The Neumann gap of a polyomino of 17 squares

· · A · · B C
· · D E F G ·
· · H I · · ·
· J K L · · ·
M N O · · · ·
P Q · · · · ·

With ∂ψ/∂n = 0 on the boundary of these 17 unit squares, the continuum −∇² has λ₁ = 0. Bound λ₂. Where is its eigenfunction steepest?

Bounds are rounded outwards (lower ones down, upper ones up). Widths come from the printed bounds.

Let m be the mean of ψ on a square. Over adjacent pairs, Σ(m − m′)² ≤ ∫|∇ψ|², and the variance within the squares is at most ∫|∇ψ|²/π². Adding the variances between and within them gives 1/λ₂ ≤ 1/a + 1/π², where a is the gap of the squares' graph Laplacian.

Dropping EI, KL, NO and PQ leaves a tree. Join every pair of squares by its path. By Cauchy–Schwarz, 17/a is at most the largest total length of the paths through one link.

link | smaller side | sizes | each side's summed distances to it | total length
DH | ABCDEFG | 7, 10 | 16, 24 | 7×10 + 10×16 + 7×24 = 398
HK | JKMNOPQ | 7, 10 | 14, 26 | 7×10 + 10×14 + 7×26 = 392
DE | BCEFG | 5, 12 | 10, 35 | 5×12 + 12×10 + 5×35 = 355
JK | JMNPQ | 5, 12 | 8, 37 | 5×12 + 12×8 + 5×37 = 341
EF | BCFG | 4, 13 | 6, 47 | 4×13 + 13×6 + 4×47 = 318
JN | MNPQ | 4, 13 | 4, 49 | 4×13 + 13×4 + 4×49 = 300
FG | BCG | 3, 14 | 3, 60 | 3×14 + 14×3 + 3×60 = 264
BG | BC | 2, 15 | 1, 74 | 2×15 + 15×1 + 2×74 = 193
MN | MP | 2, 15 | 1, 63 | 2×15 + 15×1 + 2×63 = 171
HI | IL | 2, 15 | 1, 44 | 2×15 + 15×1 + 2×44 = 133
BC | C | 1, 16 | 0, 89 | 16 + 89 = 105
MP | P | 1, 16 | 0, 78 | 16 + 78 = 94
NQ | Q | 1, 16 | 0, 65 | 16 + 65 = 81
IL | L | 1, 16 | 0, 59 | 16 + 59 = 75
AD | A | 1, 16 | 0, 49 | 16 + 49 = 65
KO | O | 1, 16 | 0, 49 | 16 + 49 = 65

So a ≥ 17/398 and λ₂ ≥ 0.0425. The full Laplacian has the diagonal (1, 2, 1, 3, 3, 2, 2, 3, 3, 2, 4, 2, 2, 4, 2, 2, 2). With 0.0933 taken off it, the pivots are 0.907, 1.91, 0.382, 1.80, 2.35, 1.48, −0.012, 4.23, 7.68, 1.91, 3.10, 1.50, 1.91, 2.75, 1.00, 1.23, 0.0010. Only G's is negative, so a > 0.0933 and λ₂ ≥ 0.0924. From above, try a bilinear ψ with these corner values:

  ·   ·   3   3   ·  22  23  24
  ·   ·   3   4   9  18  22  24
  ·   ·   0   1   6  16  19   ·
  · −10  −6  −3  −2   ·   ·   ·
−15 −12 −10  −7  −4   ·   ·   ·
−15 −14 −12 −10   ·   ·   ·   ·
−15 −15 −15   ·   ·   ·   ·   ·

Summed from A to Q, ∫|∇ψ|² = (4 + 84 + 16 + 60 + 204 + 580 + 112 + 178 + 286 + 112 + 150 + 82 + 34 + 48 + 76 + 4 + 34)/6 = 344, ∫ψ² = (382 + 16296 + 19468 + 174 + 1002 + 5692 + 12712 + 232 + 148 + 3304 + 1596 + 616 + 7072 + 5208 + 3460 + 7834 + 7072)/36 = 2563 and ∫ψ = −1/4. Without its mean, ψ gives λ₂ ≤ 0.135. On triangles of diameter h, Crouzeix–Raviart elements with Liu's correction, and conforming linear ones, give these lower and upper bounds:

h | edges | lower | upper | width/upper | time
1 | 116 | 0.104 | 0.134 | 22% | 9 ms
1/2 | 436 | 0.111 | 0.123 | 9.8% | 20 ms
1/4 | 1688 | 0.1146 | 0.1190 | 3.7% | 30 ms
1/8 | 6640 | 0.1158 | 0.1176 | 1.5% | 0.3 s (also bounding λ₃ to λ₆)

As the last mesh also gives λ₃ ≥ 0.308, the level is simple. An accurate trial state spends these percentages of its kinetic energy in each square, uncertified:

 ·  · <1  ·  ·  4  1
 ·  ·  3 13 23  7  ·
 ·  ·  9 11  ·  ·  ·
 ·  5 10  4  ·  ·  ·
 1  4  4  ·  ·  ·  ·
<1  1  ·  ·  ·  ·  ·

E, F and I take 47% of it, on 18% of the area.